First hole band in a continuum model of alternately twisted trilayer WSe₂ at 3.7°, with a 2 meV bias

Take a moiré period of 5.1 nm and a mass of 0.43 mₑ, rounded so that a wave p = (h, j), in reciprocal vectors 60° apart, costs 179|p|² = 179(h² + hj + j²) meV. Summing over g = (1, 0), (−1, 1), (0, −1), and with illustrative couplings, one valley's holes see −42 Σ cos(g·r + 50°) + 1 in layer 1, −84 Σ cos(g·r − 50°) in layer 2 and −42 Σ cos(g·r + 50°) − 1 in layer 3. Tunnelling out of layer 2 multiplies by −13 Σ exp(iq·r), over q = (−1/3, −1/3), (2/3, −1/3), (−1/3, 2/3). Bloch vector k has p = k + G + K in layers 1 and 3 and k + G − K in layer 2, with K = (1/3, 1/3). G is any reciprocal vector. With bands E₁(k) ≤ E₂(k) ≤ …, bound the first one's width W and the gap Δ = min E₂ − max E₁, and test whether the band is topological.

Bounds not marked as approximate are rounded outwards (lower ones down, upper ones up), scaled squared distances up and margins down. Percentages and bounds on W and Δ come from the printed numbers.

The potential is at least −162 and the tunnelling at most 55.2 in norm, so H ≥ 179|p|² − 217.2. Using that on the waves beyond a cutoff, in the Schur complement, gives a lower matrix to set against Ritz's. At Γ and ±K, combine each wave with its turns by 120°, which takes (1, 0) to (−1, 1), and by 240°, weighted by 1, ωᵐ and ω²ᵐ, with ω = exp(2πi/3). H conserves this rotation index m, and the waves with |p|² ≤ 1/3 give these small matrices:

k | m | layer: diagonal entry | size of coupling | lowest level ≤ | with more waves
Γ | 0 | 1: 179/3 + 1 − 42 cos 50° ≈ 33.67; 2: 179/3 − 84 cos 50° ≈ 5.67; 3: 179/3 − 1 − 42 cos 50° ≈ 31.67 | 26, 26 | −20.0 | [−41.1, −41.0]
Γ | 1 | 1: 179/3 + 1 − 42 cos 170° ≈ 102.03; 2: 179/3 − 84 cos 170° ≈ 142.39; 3: 179/3 − 1 − 42 cos 170° ≈ 100.03 | 13, 13 | 94.0 | [59.7, 59.8]
Γ | 2 | 1: 179/3 + 1 − 42 cos 290° ≈ 46.30; 2: 179/3 − 84 cos 290° ≈ 30.94; 3: 179/3 − 1 − 42 cos 290° ≈ 44.30 | 13, 13 | 18.4 | [10.7, 10.8]
K | 0 | 1: 179/3 + 1 − 42 cos 50° ≈ 33.67; 2: 0; 3: 179/3 − 1 − 42 cos 50° ≈ 31.67 | 13√3, 13√3 | −19.4 | [−58.1, −58.0]
K | 1 | 1: 179/3 + 1 − 42 cos 290° ≈ 46.302; 3: 179/3 − 1 − 42 cos 290° ≈ 44.302 | 0 | 44.4 | [36.9, 37.0]
K | 2 | 1: 179/3 + 1 − 42 cos 170° ≈ 102.03; 3: 179/3 − 1 − 42 cos 170° ≈ 100.03 | 0 | 100.1 | [72.2, 72.3]
−K | 0 | 1: 1; 2: 179/3 − 84 cos 50° ≈ 5.67; 3: −1 | 13√3, 13√3 | −29.1 | [−50.6, −50.5]
−K | 1 | 2: 179/3 − 84 cos 290° ≈ 30.94 | – | 31.0 | [16.1, 16.2]
−K | 2 | 2: 179/3 − 84 cos 170° ≈ 142.39 | – | 142.4 | [77.8, 77.9]

In the whole zone |k| ≤ 1/√3, and one lower matrix serves for all levels below 29 if the omitted waves lie higher:

waves | omitted waves at least | upper − lower for E₁ and E₂ at the corners
36 | 179(√(13/3) − 1/√3)² − 217.2 ≈ 188 | up to about 5.2
63 | 179(√(19/3) − 1/√3)² − 217.2 ≈ 456 | up to about 0.17
108 | 179(√(31/3) − 1/√3)² − 217.2 ≈ 1028 | up to about 0.0026

The rotations and a mirror with complex conjugation leave 1/6 of the zone, a triangle with corners Γ = (0, 0), K′ = (2/3, −1/3) and K = (1/3, 1/3) (K′ is equivalent to −K). Cut it into cells, and let μ ≤ E₁ be the lower matrix's least eigenvalue. For any point c, μ − 179|k − c|² is concave in k, so its least value at the corners bounds the whole cell. With rounded entries, four triangles give E₁ ≥ −65.0:

corners | μ there | c | 179 × squared distance to c | least difference
Γ, (1/3, −1/6), (1/6, 1/6) | −41.1, −47.7, −50.9 | (0.23, 0.04) | 11.5, 5.8, 2.2 | −53.5
(1/6, 1/6), (1/3, −1/6), K | −50.9, −47.7, −58.1 | (0.33, 0.14) | 4.2, 16.7, 6.9 | −65.0
(1/3, −1/6), (1/2, 0), K | −47.7, −53.1, −58.1 | (0.33, 0.14) | 16.7, 4.5, 6.9 | −65.0
(1/3, −1/6), K′, (1/2, 0) | −47.7, −50.6, −53.1 | (0.53, −0.14) | 8.0, 5.4, 3.0 | −56.1

From above, freeze each cell's lowest state at its centre. Its energy is convex in k, so the corners prove E₁ ≤ −33.6:

corners | frozen state's energy there
Γ, (1/3, −1/6), (1/6, 1/6) | −33.6, −41.5, −44.0
(1/6, 1/6), (1/3, −1/6), (1/3, 1/12) | −47.8, −39.5, −51.8
(1/6, 1/6), (1/3, 1/12), K | −49.1, −51.9, −55.2
(1/3, −1/6), K′, K | −40.8, −36.8, −36.7

E₂ is bounded from below like E₁, after adding to the lower matrix a large multiple of the projector on the centre's lowest state, which has rank one. Conversely, E₁ ≤ −58.0827 at K, E₁ ≥ −41.0668 at Γ and E₂ ≤ −11.9894 at −K, so Δ ≤ 29.0774 and W ≥ 17.0159. The slack is the distance to that, as a share of it. Now bisect the worst cell repeatedly, each half keeping its parent's bound if that is better. Here the corner values and distances aren't rounded.

triangles, at most | min E₁ ≥ | max E₁ ≤ | min E₂ ≥ | W ≤ | slack | time
4 | −64.7 | −33.6 | −12.1 | 31.1 | 83% | 0.3 s
16 | −58.13 | −40.91 | −11.99 | 17.22 | 1.2% | 1.2 s
64 | −58.0835 | −41.0665 | −11.9895 | 17.0170 | 0.0065% | 3.1 s

So 17.0159 ≤ W ≤ 17.0170 and 29.0770 ≤ Δ ≤ 29.0774 meV. The band is isolated, with Δ/W ≥ 1.7, and has m = 0, 0 and 0 at Γ, K and −K. Up to sign, their sum is the Chern number modulo 3, so that is a multiple of 3, perhaps zero.

As the tunnelling varies from its 13 meV, these are the lowest state's m and the least margin by which it lies below the next:

tunnelling | Γ | K | −K
2 | 0, by 34 | 0, by 66 | 0, by 6.5
5 | 0, by 38 | 0, by 69 | 0, by 14
12 | 0, by 49 | 0, by 82 | 0, by 35
30 | 0, by 81 | 0, by 122 | 0, by 92